Four neutrons in the 0h11/2 shell with J = 0 and J = 10 pairing: bounds on the lowest I = 4 level

Four neutrons occupy one j = 11/2 orbit, a finite basis of 12 states, as in the simplest model of ¹²⁴Sn on a ¹²⁰Sn core. In MeV,
H = −n₀ − 0.25 n₁₀,
where n_J counts the pairs of angular momentum J = 0, 2, …, 10. Bound E, the lowest of the four levels with total spin I = 4.

Bounds are rounded outwards (lower ones down, upper ones up), and the certificate's collected terms down. Gaps and percentages come from the printed numbers.

⟨H⟩ depends only on the mean n_J ≥ 0, so minimizing it under any conditions that every state obeys bounds E from below. There are 4·3/2 = 6 pairs, so E ≥ 6·(−1) = −6. Written as a sum over pairs, I² fixes X = 6 n₂ + 20 n₄ + 42 n₆ + 72 n₈ + 110 n₁₀ at I(I + 1) + 4·2·j(j + 1) = 20 + 286 = 306. These sum rules give −3.92, at n₀ = 177/55 and n₁₀ = 153/55.

The square of the rank-k multipole operator (k = 2, …, 11) can't be negative. Recoupled into pairs, it is G_k = 4 + 2 Σ R_k(J) n_J ≥ 0, with R_k(J) = −12{11/2 11/2 J; 11/2 11/2 k} (a 6j symbol). With v particles unpaired (the seniority), the quasi-spin Casimir gives n₀ = (4 − v)(10 − v)/24. The levels divide into 1 with v = 2 and 3 with v = 4, so n₀ ≤ 2/3.

Of these 11 inequalities the minimum violates six. Each step imposes the violated one that raises the bound most. Only the closest runners-up are named, and bounds come from the unrounded minima.
1. Imposing n₀ ≤ 2/3 gives E ≥ −1.33, at n₀ = 2/3, n₂ ≈ 2.70 and n₁₀ = 137/52. In its place, G₁₁ (which was −2.4) would give −2.45, G₅ (which was −4.3) would give −2.46 and G₃ (which was −4.8) would give −2.53.
2. G₃ = 4 − (6006 n₀ + 3198 n₂ − 1058 n₄ − 2730 n₆ + 294 n₈ + 2574 n₁₀)/3003 is −2.47 there. Imposing G₃ ≥ 0 gives E ≥ −1.27, at n₀ = 2/3, n₂ ≈ 1.163, n₄ ≈ 1.775 and n₁₀ ≈ 2.396. In its place, G₁₁ (which was −0.60) would give −1.30.
Now all 11 hold. For a certificate, subtract the conditions with rounded multipliers, collect terms, and give all 6 pairs the lowest coefficient:
H ≥ H − 0.992 (2/3 − n₀) − 0.0242 G₃ + 0.00245 (X − 306)
≥ −1.508 + 0.040 n₀ + 0.040 n₂ + 0.040 n₄ + 0.080 n₆ + 0.178 n₈ + 0.040 n₁₀
≥ −1.508 + 6·0.040 ≥ −1.27.
Leaving out one group at a time, the linear program falls to −2.17 without seniority and to −1.33 without the odd-rank G_k, and can spare the even-rank G_k.

Trial states in this sector bound E from above. The one of seniority 2, with n_J ≈ 0.67, 0.53, 0.93, 0.99, 1.98, 0.91, gives E ≤ −0.89. One of greatest G₂, with n_J ≈ 0.01, 1.83, 0.97, 0.97, 0.23, 1.98, gives E ≤ −0.50. The best I = 4 vector in 27 determinants (20 ms), with n_J ≈ 0.66, 0.50, 1.07, 0.95, 1.81, 1.01, gives E ≤ −0.90. The best vector's excess of 0.37 MeV over −1.27 comes from the certificate's terms (multiplier times value in the unrounded state), led by 0.138·1.81 for n₈ (68%), 0.0242·2.36 for G₃ (15%), 0.04·0.953 for n₆ (10%) and 0.992·0.0112 for (2/3 − n₀) (3%). The other 4% is rounding.

For O of the form a†a†a† (T1) or a†a†a (T2), the three-body terms of O†O + OO† ≥ 0 cancel, which leaves 28 matrix conditions on the n_J, of size ≤ 6. Step 2 violates seven, above all T2 at rank 5/2. That one implies −68 n₀ − 18 n₂ + 62 n₄ + 163 n₆ + 76 n₈ − 53 n₁₀ ≥ 0, where step 2 has −83, and this cut alone gives −1.24. With all 28, a minimum (uncertified) has n_J ≈ 0.67, 0.73, 1.93, 0.41, 0.08, 2.18.
conditions | E ≥ | gap | time
sum rules | −3.92 | 302% | <1 ms
linear program | −1.27 | 37% | <1 ms
+ T1 | −1.27 | 37% | 20 ms
+ T2 | −1.22 | 32% | 50 ms
Gaps to the upper bound are shares of the 1 MeV spread of the pair energies. So −1.22 ≤ E ≤ −0.90 MeV, with the lower bound from the T2 row, whose own certificate isn't printed.

Adding ⟨H⟩ ≤ −0.9 and extremizing each n_J encloses its mean in the true lowest state.
J | linear program | + T1, T2
0 | 0.29 to 0.67 | 0.35 to 0.67
2 | 0.00 to 2.30 | 0.00 to 1.67
4 | 0.00 to 3.40 | 0.00 to 3.07
6 | 0.00 to 3.56 | 0.00 to 2.67
8 | 0.00 to 2.65 | 0.00 to 2.38
10 | 0.93 to 2.41 | 0.93 to 2.19
An average state has n₀ = 1/11, so the lowest one has at least 3.8 times as many J = 0 pairs.